4 bosons with Coulomb and linear forces in 2D

In the 2D continuum (ħ = 1), 4 bosons have H = Σ pᵢ²/2 + Σ (−1/rᵢⱼ + 2rᵢⱼ), with 6 pairs. Bound the lowest energy E at zero total momentum.

Final and intermediate bounds are rounded outwards (lower ones down, upper ones up), with their coefficients rounded in the safe direction. Gaps come from the printed numbers.

1. Hall and Post's identity. At zero total momentum Σ pᵢ² = Σ (pᵢ − pⱼ)²/4, so H is 1/2 of a sum over pairs of h = −∇² − 2/r + 4r.

2. A Coulomb envelope. Positive powers of r are convex in 1/r, so they lie above their tangents, and −∇² − g/r ≥ −g²/(2ℓ + 1)² at angular momentum ℓ.
Touching at r = 0.2, h ≥ −∇² + 1.6 − 2.16/r ≥ 1.6 − 2.16²/1 ≥ −3.066.
So E ≥ 3(−3.066) ≥ −9.20.

3. Local energies. If φu > 0 and Q = r(h − ε)(φu)/φ ≥ 0, then h ≥ ε at that angular momentum, by Barta's inequality. The polynomial u is the series solution of Q = 0, cut off and rounded down.
ε = −2.43, φ = exp(−3r): Q = −ru″ − (1 − 6r)u′ + (1 − 6.57r + 4r²)u.
Then u = 1 + r gives Q ≥ 0.43r − 2.57r² + 4r³ ≥ 0, as 2.57² ≤ 4·0.43·4.
ε = −2.29, φ = exp(−3.6r): Q = −ru″ − (1 − 7.2r)u′ + (1.6 − 10.67r + 4r²)u.
Then u = 1 + 1.6r + 0.85r² gives Q ≥ 0.01r + 0.528r² − 2.67r³ + 3.4r⁴ ≥ 0, as 2.67² ≤ 4·0.528·3.4.
ε = −2.246, φ = exp(−4.1r): Q = −ru″ − (1 − 8.2r)u′ + (2.1 − 14.564r + 4r²)u.
Then u = 1 + 2.1r + 1.766r² + 0.6762r³ gives Q ≥ 0.002r + 0.0008r² + 0.73451r³ − 2.7842r⁴ + 2.7048r⁵ ≥ 0, as 2.7842² ≤ 4·0.73451·2.7048.
The first polynomial gives E ≥ 3(−2.43) = −7.29, and the last E ≥ 3(−2.246) ≥ −6.74.

4. A trial state. With all 4 in exp(−r²/2), the relative motion has the oscillator energy 3, half of it kinetic, and Σ⟨1/rᵢⱼ⟩ = 6·√(π/2) ≥ 7.5198 and Σ⟨rᵢⱼ⟩ = 6·√(π/2) ≤ 7.5199.

5. The upper bound. Stretching that state by t gives ⟨H⟩ ≤ 3/(2t²) − 7.5198/t + 15.040t. At t = 0.33, E ≤ −4.04.

Result: −6.74 ≤ E ≤ −4.04. Relative to the trial state's kinetic energy, (3/2)/0.33² ≈ 13.8, the gaps are 37.4% (Coulomb envelope), 23.6% (first polynomial) and 19.6% (last polynomial). The pair's numerical solution, which guided each ε, would give −6.68 (uncertified).

Second case. 4 bosons have H = Σ pᵢ²/2 + Σ (−1/rᵢⱼ + 5rᵢⱼ), with 6 pairs.

1. Hall and Post's identity. At zero total momentum Σ pᵢ² = Σ (pᵢ − pⱼ)²/4, so H is 1/2 of a sum over pairs of h = −∇² − 2/r + 10r.

2. A Coulomb envelope.
Touching at r = 0.2, h ≥ −∇² + 4 − 2.4/r ≥ 4 − 2.4²/1 = −1.76.
So E ≥ 3(−1.76) = −5.28.

3. Local energies.
ε = −0.5, φ = exp(−3.5r): Q = −ru″ − (1 − 7r)u′ + (1.5 − 11.75r + 10r²)u.
Then u = 1 + 1.5r gives Q ≥ r − 7.63r² + 15r³ ≥ 0, as 7.63² ≤ 4·15.
ε = −0.14, φ = exp(−4.5r): Q = −ru″ − (1 − 9r)u′ + (2.5 − 20.11r + 10r²)u.
Then u = 1 + 2.5r + 2.16r² gives Q ≥ 4.005r² − 18.44r³ + 21.6r⁴ ≥ 0, as 18.44² ≤ 4·4.005·21.6.
ε = −0.05, φ = exp(−5.2r): Q = −ru″ − (1 − 10.4r)u′ + (3.2 − 26.99r + 10r²)u.
Then u = 1 + 3.2r + 4.13r² + 2.52r³ gives Q ≥ 0.01r + 0.072r² + 7.219r³ − 26.72r⁴ + 25.2r⁵ ≥ 0, as 26.72² ≤ 4·7.219·25.2.
ε = −0.003, φ = exp(−5.7r): Q = −ru″ − (1 − 11.4r)u′ + (3.7 − 32.487r + 10r²)u.
Then u = 1 + 3.7r + 5.845r² + 4.965r³ + 2.205r⁴ gives Q ≥ 0.003r + 0.0056r² + 0.006985r³ + 5.8585r⁴ − 21.984r⁵ + 22.05r⁶ ≥ 0, as 21.984² ≤ 4·5.8585·22.05.
The first polynomial gives E ≥ 3(−0.5) = −1.5, and the last E ≥ 3(−0.003) ≥ −0.01.

4. A trial state. As in the last case.

5. The upper bound. Stretching that state by t gives ⟨H⟩ ≤ 3/(2t²) − 7.5198/t + 37.600t. At t = 0.28, E ≤ 2.81.

Result: −0.01 ≤ E ≤ 2.81. Relative to the trial state's kinetic energy, (3/2)/0.28² ≈ 19.1, the gaps are 42.4% (Coulomb envelope), 22.6% (first polynomial) and 14.8% (last polynomial). The pair's numerical solution would give 0.08 (uncertified).

Third case. 4 bosons have H = Σ pᵢ²/2 + Σ (−1/rᵢⱼ + 12rᵢⱼ), with 6 pairs.

1. Hall and Post's identity. At zero total momentum Σ pᵢ² = Σ (pᵢ − pⱼ)²/4, so H is 1/2 of a sum over pairs of h = −∇² − 2/r + 24r.

2. A Coulomb envelope.
Touching at r = 0.18, h ≥ −∇² + 8.64 − 2.7776/r ≥ 8.64 − 2.7776²/1 ≥ 0.924.
So E ≥ 3·0.924 ≥ 2.77.

3. Local energies.
ε = 3.4, φ = exp(−4.3r): Q = −ru″ − (1 − 8.6r)u′ + (2.3 − 21.89r + 24r²)u.
Then u = 1 + 2.3r gives Q ≥ 3.18r − 26.4r² + 55.2r³ ≥ 0, as 26.4² ≤ 4·3.18·55.2.
ε = 4.1, φ = exp(−5.5r): Q = −ru″ − (1 − 11r)u′ + (3.5 − 34.35r + 24r²)u.
Then u = 1 + 3.5r + 4.1r² gives Q ≥ 8.32r² − 56.9r³ + 98.4r⁴ ≥ 0, as 56.9² ≤ 4·8.32·98.4.
ε = 4.30, φ = exp(−6.4r): Q = −ru″ − (1 − 12.8r)u′ + (4.4 − 45.26r + 24r²)u.
Then u = 1 + 4.4r + 7.60r² + 5.87r³ gives Q ≥ 0.02r + 0.026r² + 12.86r³ − 83.28r⁴ + 140.8r⁵ ≥ 0, as 83.28² ≤ 4·12.86·140.8.
ε = 4.42, φ = exp(−7.3r): Q = −ru″ − (1 − 14.6r)u′ + (5.3 − 57.71r + 24r²)u.
Then u = 1 + 5.3r + 11.94r² + 14.45r³ + 9.227r⁴ gives Q ≥ 0.017r² + 0.0056r³ + 40.410r⁴ − 185.70r⁵ + 221.44r⁶ ≥ 0, as 185.70² ≤ 4·40.410·221.44.
The first polynomial gives E ≥ 3·3.4 = 10.2, and the last E ≥ 3·4.42 = 13.26.

4. A trial state. As in the last case.

5. The upper bound. Stretching that state by t gives ⟨H⟩ ≤ 3/(2t²) − 7.5198/t + 90.239t. At t = 0.24, E ≤ 16.37.

Result: 13.26 ≤ E ≤ 16.37. Relative to the trial state's kinetic energy, (3/2)/0.24² ≈ 26.0, the gaps are 52.3% (Coulomb envelope), 23.7% (first polynomial) and 12.0% (last polynomial). The pair's numerical solution would give 13.46 (uncertified).